Density-matrix conditions for an eight-site piece of the triangular lattice in the attractive Hubbard model

The sites, with one orbital each, lie on a triangular grid:

   1   2   3
 4   5   6   7
       8

The 13 nearest-neighbour bonds are 1–2–3, 4–5–6–7, 1–4, 1–5, 2–5, 2–6, 3–6, 3–7, 5–8 and 6–8. The Hamiltonian is H = −t Σ hᵢⱼ + Σ εᵢnᵢ + U Σ nᵢ↑nᵢ↓, where hᵢⱼ = Σσ (c†ᵢσ cⱼσ + h.c.) hops along a bond. Here t = 1 and U = −4, so energies are in units of t. The site energy εᵢ is −2 on site 2, and 0 elsewhere.

We bound E₀, the lowest energy of this finite lattice model with six electrons and any spin, by minimizing ⟨H⟩ under conditions that every two-electron density matrix obeys. The dual solutions are verified in interval arithmetic.

Bounds are rounded outwards (lower ones down, upper ones up). Gaps, gains and their percentages come from the printed numbers.

The one-electron levels are −4.178, −1.732, −1.190, −0.420, 1, 1.217, 1.572 and 1.732, so six free electrons close a shell below a gap of 0.770. The best determinant found gives E₀ ≤ −20.227 and a Lanczos vector of spin 0 over 3136 determinants gives E₀ ≤ −21.284, a correlation energy of 1.057.

Averaged over spin rotations and the symmetry (1↔3, 4↔7, 5↔6), the one- and two-electron density matrices have 583 distinct entries, which fix ⟨H⟩ and are tied by ⟨Σnᵢ⟩ = 6 and ⟨c†c(Σnᵢ − 6)⟩ = 0. Condition D asks for ⟨A†A⟩ ≥ 0 for every combination A of products cc, which gives blocks of 36 singlet and 28 triplet pairs. Alone, it lets all 15 electron pairs take the ground state of two electrons with the one-body terms divided by 5. That energy is at least −4.8808 for a singlet and −1.1820 for a triplet, so E₀ ≥ 15×(−4.8808) = −73.2120. This puts 5.98 electrons in one orbital.

Q does the same for c†c†, and G for c†c less a constant, with 64 charge and 64 spin operators. T1 and T2 ask for ⟨A†A + AA†⟩ ≥ 0 with A made of ccc or of c†cc, in which three-electron terms cancel; T2 has 512 spin-½ and 224 spin-3/2 operators. Symmetry splits the blocks further.

conditions | largest block | seconds | E₀ ≥ | gap/correlation energy
DQ | 21 | 0.2 | −63.637 | 4007%
DG | 34 | 0.6 | −21.419 | 13%
DQG | 34 | 0.7 | −21.413 | 12%
DQG + T1 | 85 | 1.7 | −21.388 | 9.8%
DQG + T2 terms within a bond | 44 | 0.9 | −21.413 | 12%
DQG + T2 terms on any two sites | 92 | 1.2 | −21.378 | 8.9%
DQG + T1 + T2 | 260 | 20 | −21.306 | 2.1%

The optima found violate the missing conditions by these lowest eigenvalues, for A with a unit vector of coefficients over distinct products of spin orbitals.

optimum | Q (singlet, triplet) | G (charge, spin) | T1 (spin ½, 3/2) | T2 (spin ½, 3/2)
D | −2.0, −2.0 | −0.097, −12 | −2.0, −2.0 | −12, −12
DQ | imposed | −1.9, −2.3 | −0.43, −0.43 | −2.3, −2.3
DG | −0.015, −0.0034 | imposed | −0.023, −0.0089 | −0.037, −0.020
DQG | imposed | imposed | −0.017, −0.0056 | −0.034, −0.017
DQG + T1 | imposed | imposed | imposed | −0.017, −0.0099

A most violated T2 operator at the DQG optimum has 1%, 45% and 54% of its weight on one, two and three sites. Of the 0.107 that T1 and T2 gain together, T1 alone brings 23% and T2 within bonds 0%. Taking one block out of DQG lowers its unrounded bound by 41.959 for G's spin block, 0.039 for G's charge block, 0.027 for D's singlets, 0.018 for D's triplets and 0.005 for Q's singlets, and by under 0.001 for Q's triplets. Some of the uncertified optimal moments compare with the symmetry-averaged trial state's as follows.

moment | DQ | DQG | all five | trial state
⟨n₁⟩ | 0.700 | 0.470 | 0.459 | 0.457
⟨n₂⟩ | 1.067 | 1.814 | 1.861 | 1.875
⟨n₄⟩ | 0.741 | 0.637 | 0.647 | 0.649
⟨n₅⟩ | 0.639 | 0.782 | 0.784 | 0.786
⟨n₈⟩ | 0.771 | 0.410 | 0.359 | 0.340
⟨n₁↑n₁↓⟩ | 1.733 | 0.137 | 0.128 | 0.126
⟨n₂↑n₂↓⟩ | 2.644 | 0.857 | 0.881 | 0.889
⟨n₄↑n₄↓⟩ | 1.840 | 0.220 | 0.221 | 0.220
⟨n₅↑n₅↓⟩ | 1.566 | 0.256 | 0.251 | 0.250
⟨n₈↑n₈↓⟩ | 1.913 | 0.128 | 0.103 | 0.094
⟨h₁₂⟩ | 0.159 | 0.518 | 0.477 | 0.463
⟨h₁₄⟩ | 0.169 | 0.823 | 0.840 | 0.848
⟨h₁₅⟩ | 0.162 | 0.855 | 0.873 | 0.882
⟨h₂₅⟩ | 0.176 | 0.206 | 0.185 | 0.175
⟨h₄₅⟩ | 0.155 | 1.025 | 1.053 | 1.067
⟨S₁·S₂⟩ | −0.007 | −0.021 | −0.021 | −0.020
⟨S₁·S₄⟩ | −0.009 | −0.053 | −0.055 | −0.057
⟨S₁·S₅⟩ | −0.009 | −0.050 | −0.054 | −0.056
⟨S₂·S₅⟩ | −0.009 | −0.007 | −0.007 | −0.007
natural occupation 2 | 0.852 | 1.768 | 1.778 | 1.786
natural occupation 3 | 0.852 | 1.688 | 1.693 | 1.703
natural occupation 4 | 0.840 | 0.246 | 0.237 | 0.223
natural occupation 5 | 0.635 | 0.103 | 0.100 | 0.099

As U varies, the first three rungs give these lower bounds.

U | best determinant | trial spin | E₀ ≤ | DQ | DG | DQG | last gap/correlation energy
−4 | −20.227 | 0 | −21.284 | −63.637 | −21.419 | −21.413 | 12%
1 | −12.886 | 0 | −12.969 | −13.146 | −12.992 | −12.987 | 22%
2 | −11.635 | 0 | −11.961 | −12.499 | −12.073 | −12.045 | 26%
4 | −9.753 | 0 | −10.532 | −11.901 | −10.997 | −10.949 | 54%
8 | −7.690 | 1 | −9.190 | −11.498 | −10.089 | −10.013 | 55%
16 | −6.327 | 1 | −8.142 | −11.242 | −9.490 | −9.365 | 67%